A sum of squares for a Heisenberg magnet on a 3 × 3 grid

Site i has spin sᵢ and spin vector Sᵢ (ħ = 1). Enclose the lowest eigenvalue E₀ of
  (a) H = 2S₁·S₂ + 2S₁·S₄ + S₂·S₃ + S₂·S₅ + S₃·S₆ + 2S₄·S₅ + S₄·S₇ + S₅·S₆ + 2S₅·S₈ + 2S₆·S₉ + S₇·S₈ + 2S₈·S₉, with all spins 1/2
  (b) H = 5S₁·S₂ + 5S₁·S₄ + 5S₂·S₃ + 2S₂·S₅ + 5S₃·S₆ + 2S₄·S₅ + 5S₄·S₇ + 2S₅·S₆ + 2S₅·S₈ + 5S₆·S₉ + 5S₇·S₈ + 5S₈·S₉, with all spins 1/2

Bounds are rounded outwards (lower ones down, upper ones up). Percentages come from the rounded numbers as printed.

(a) The aim is to write the energy as a constant plus squares A†A, whose means cannot be negative. Write [i j] for 4Sᵢ·Sⱼ. For spins ½, [i j]² = 3 − 2[i j] and [i j][j k] + [j k][i j] = 2[i k]. H is unchanged by the site permutation (1 9)(2 6)(4 8). Average the ground state over the group that this generates, and write ≃ between operators that then have equal means. Let K = 4H ≃ 4[1 2] + 4[1 4] + 2[2 3] + 2[2 5] + 4[4 5] + 2[4 7], and take
  A₁ = 8 + 2[3 6] + [5 6] + 2[6 9]
    A₁² = 91 + 24[3 6] + 14[5 6] + 24[6 9] + 4[3 5] + 8[3 9] + 4[5 9] ≃ 91 + 24[2 3] + 14[2 5] + 24[1 2] + 4[3 5] + 8[1 3] + 4[1 5]
  A₂ = 11 + [2 5] + 3[4 5] + [5 6] + 3[5 8]
    A₂² = 181 + 20[2 5] + 48[4 5] + 20[5 6] + 48[5 8] + 6[2 4] + 2[2 6] + 6[2 8] + 6[4 6] + 18[4 8] + 6[6 8] ≃ 181 + 40[2 5] + 96[4 5] + 12[2 4] + 2[2 6] + 12[2 8] + 18[4 8]
  A₃ = 4 + [6 9] + [8 9]
    A₃² = 22 + 6[6 9] + 6[8 9] + 2[6 8] ≃ 22 + 6[1 2] + 6[1 4] + 2[2 4]
  A₄ = 5 + [5 8] + [7 8] + [8 9]
    A₄² = 34 + 8[5 8] + 8[7 8] + 8[8 9] + 2[5 7] + 2[5 9] + 2[7 9] ≃ 34 + 8[4 5] + 8[4 7] + 8[1 4] + 2[5 7] + 2[1 5] + 2[1 7]
Let W = 4A₁² + A₂² + 16A₃² + 12A₄², and compare it with the energy term by term:
operator | coefficient in W | in 48K
[1 2] | 4·24 + 16·6 = 192 | 192
[1 4] | 16·6 + 12·8 = 192 | 192
[2 3] | 4·24 = 96 | 96
[2 5] | 4·14 + 40 = 96 | 96
[4 5] | 96 + 12·8 = 192 | 192
[4 7] | 12·8 = 96 | 96
[3 5] | 4·4 = 16 | 0
[1 3] | 4·8 = 32 | 0
[1 5] | 4·4 + 12·2 = 40 | 0
[2 4] | 12 + 16·2 = 44 | 0
[2 6] | 2 | 0
[2 8] | 12 | 0
[4 8] | 18 | 0
[5 7] | 12·2 = 24 | 0
[1 7] | 12·2 = 24 | 0
1 | 4·91 + 181 + 16·22 + 12·34 = 1305 | 0
So 48K ≃ W − 1305 − 16[3 5] − 32[1 3] − 40[1 5] − 44[2 4] − 2[2 6] − 12[2 8] − 18[4 8] − 24[5 7] − 24[1 7]. As ⟨W⟩ ≥ 0 and each bracket is −3 or 1, 4E₀ ≥ (−1305 − 16 − 32 − 40 − 44 − 2 − 12 − 18 − 24 − 24)/48 = −1517/48 ≥ −31.6042.

For an upper bound, take 4a + 4b + 3c + 3d, where a = (1,2)(4,5)(6,9)(7,8), b = (1,2)(4,7)(5,8)(6,9), c = (1,2)(4,7)(5,6)(8,9), d = (1,4)(2,5)(6,9)(7,8) are products of singlets (↑↓ − ↓↑)/√2, with the free spin up. Between two of them, Sᵢ·Sⱼ is −3/4 or 3/4 times the overlap if their bonds link i to j in an odd or even number of steps, and otherwise 0. So
  ⟨a|H|a⟩ = (3/4)(−2 − 2 − 2 − 1) = −21/4
  ⟨a|b⟩ = 1/2, ⟨a|H|b⟩ = (3/8)(−2 − 2 − 1 − 2 − 2 − 1) = −15/4
  ⟨a|c⟩ = 1/4, ⟨a|H|c⟩ = (3/16)(−2 − 2 − 1 − 1 − 2 − 2 − 1 − 2) = −39/16
  ⟨a|d⟩ = 1/2, ⟨a|H|d⟩ = (3/8)(−2 − 2 − 1 − 2 − 2 − 1) = −15/4
  ⟨b|H|b⟩ = (3/4)(−2 − 1 − 2 − 2) = −21/4
  ⟨b|c⟩ = 1/2, ⟨b|H|c⟩ = (3/8)(−2 − 1 − 1 − 2 − 2 − 2) = −15/4
  ⟨b|d⟩ = 1/4, ⟨b|H|d⟩ = (3/16)(−2 − 2 − 1 − 2 − 1 − 2 − 2 − 1) = −39/16
  ⟨c|H|c⟩ = (3/4)(−2 − 1 − 1 − 2) = −9/2
  ⟨c|d⟩ = 1/8, ⟨c|H|d⟩ = (3/32)(−2 − 2 − 1 − 2 − 1 − 1 − 2 − 2 − 1 − 2) = −3/2
  ⟨d|H|d⟩ = (3/4)(−2 − 1 − 2 − 1) = −9/2
and ⟨H⟩ = [16·(−21/4) + 32·(−15/4) + 24·(−39/16) + 24·(−15/4) + 16·(−21/4) + 24·(−15/4) + 24·(−39/16) + 9·(−9/2) + 18·(−3/2) + 9·(−9/2)]/[16 + 32·(1/2) + 24·(1/4) + 24·(1/2) + 16 + 24·(1/2) + 24·(1/4) + 9 + 18·(1/8) + 9] = −924/139 ≤ −6.6474.

Hence −7.9011 ≤ E₀ ≤ −6.6474, a gap of 19% of the trial energy's depth below the spectrum's mean (at 0). Numerically (uncertified) E₀ ≈ −7.3089, so the upper bound has 53% of the slack.

(b) H is unchanged by the site permutations (1 3 9 7)(2 6 8 4) and (1 3)(4 6)(7 9). Average the ground state over the group that these generate, and write ≃ between operators that then have equal means. Let K = 4H ≃ 40[1 2] + 8[2 5], and take
  A₁ = 13 + 3[3 6] + [5 6] + 3[6 9]
    A₁² = 226 + 60[3 6] + 24[5 6] + 60[6 9] + 6[3 5] + 18[3 9] + 6[5 9] ≃ 226 + 120[1 2] + 24[2 5] + 12[1 5] + 18[1 3]
Let W = A₁²:
operator | in W | in 3K
[1 2] | 120 | 120
[2 5] | 24 | 24
[1 5] | 12 | 0
[1 3] | 18 | 0
1 | 226 | 0
So 3K ≃ W − 226 − 12[1 5] − 18[1 3]. Thus 4E₀ ≥ (−226 − 12 − 18)/3 = −256/3 ≥ −85.3334.

For an upper bound, take −a + 2b + 2c + d, where a = (1,2)(3,6)(4,5)(7,8), b = (1,2)(3,6)(4,7)(8,9), c = (1,4)(2,3)(6,9)(7,8), d = (1,4)(2,3)(5,6)(8,9). So
  ⟨a|H|a⟩ = (3/4)(−5 − 5 − 2 − 5) = −51/4
  ⟨a|b⟩ = −1/4, ⟨a|H|b⟩ = (−3/16)(−5 − 5 − 2 − 5 − 2 − 5 − 5) = 87/16
  ⟨a|c⟩ = −1/8, ⟨a|H|c⟩ = (−3/32)(−5 − 5 − 5 − 2 − 5 − 2 − 2 − 5 − 5) = 27/8
  ⟨a|d⟩ = −1/8, ⟨a|H|d⟩ = (−3/32)(−5 − 5 − 5 − 2 − 5 − 2 − 2 − 5 − 5) = 27/8
  ⟨b|H|b⟩ = (3/4)(−5 − 5 − 5 − 5) = −15
  ⟨b|c⟩ = 1/8, ⟨b|H|c⟩ = (3/32)(−5 − 5 − 5 − 5 − 5 − 5 − 5 − 5) = −15/4
  ⟨b|d⟩ = 1/8, ⟨b|H|d⟩ = (3/32)(−5 − 5 − 5 − 2 − 5 − 2 − 5 − 2 − 5) = −27/8
  ⟨c|H|c⟩ = (3/4)(−5 − 5 − 5 − 5) = −15
  ⟨c|d⟩ = 1/4, ⟨c|H|d⟩ = (3/16)(−5 − 5 − 2 − 2 − 5 − 5 − 5) = −87/16
  ⟨d|H|d⟩ = (3/4)(−5 − 5 − 2 − 5) = −51/4
and ⟨H⟩ = [−51/4 − 4·(87/16) − 4·(27/8) − 2·(27/8) + 4·(−15) + 8·(−15/4) + 4·(−27/8) + 4·(−15) + 4·(−87/16) − 51/4]/[1 − 4·(−1/4) − 4·(−1/8) − 2·(−1/8) + 4 + 8·(1/8) + 4·(1/8) + 4 + 4·(1/4) + 1] = −337/19 ≤ −17.7368.

Hence −21.3334 ≤ E₀ ≤ −17.7368, a gap of 20% of the trial energy's depth below the spectrum's mean (at 0). Numerically E₀ ≈ −19.7859, so the upper bound has 57% of the slack.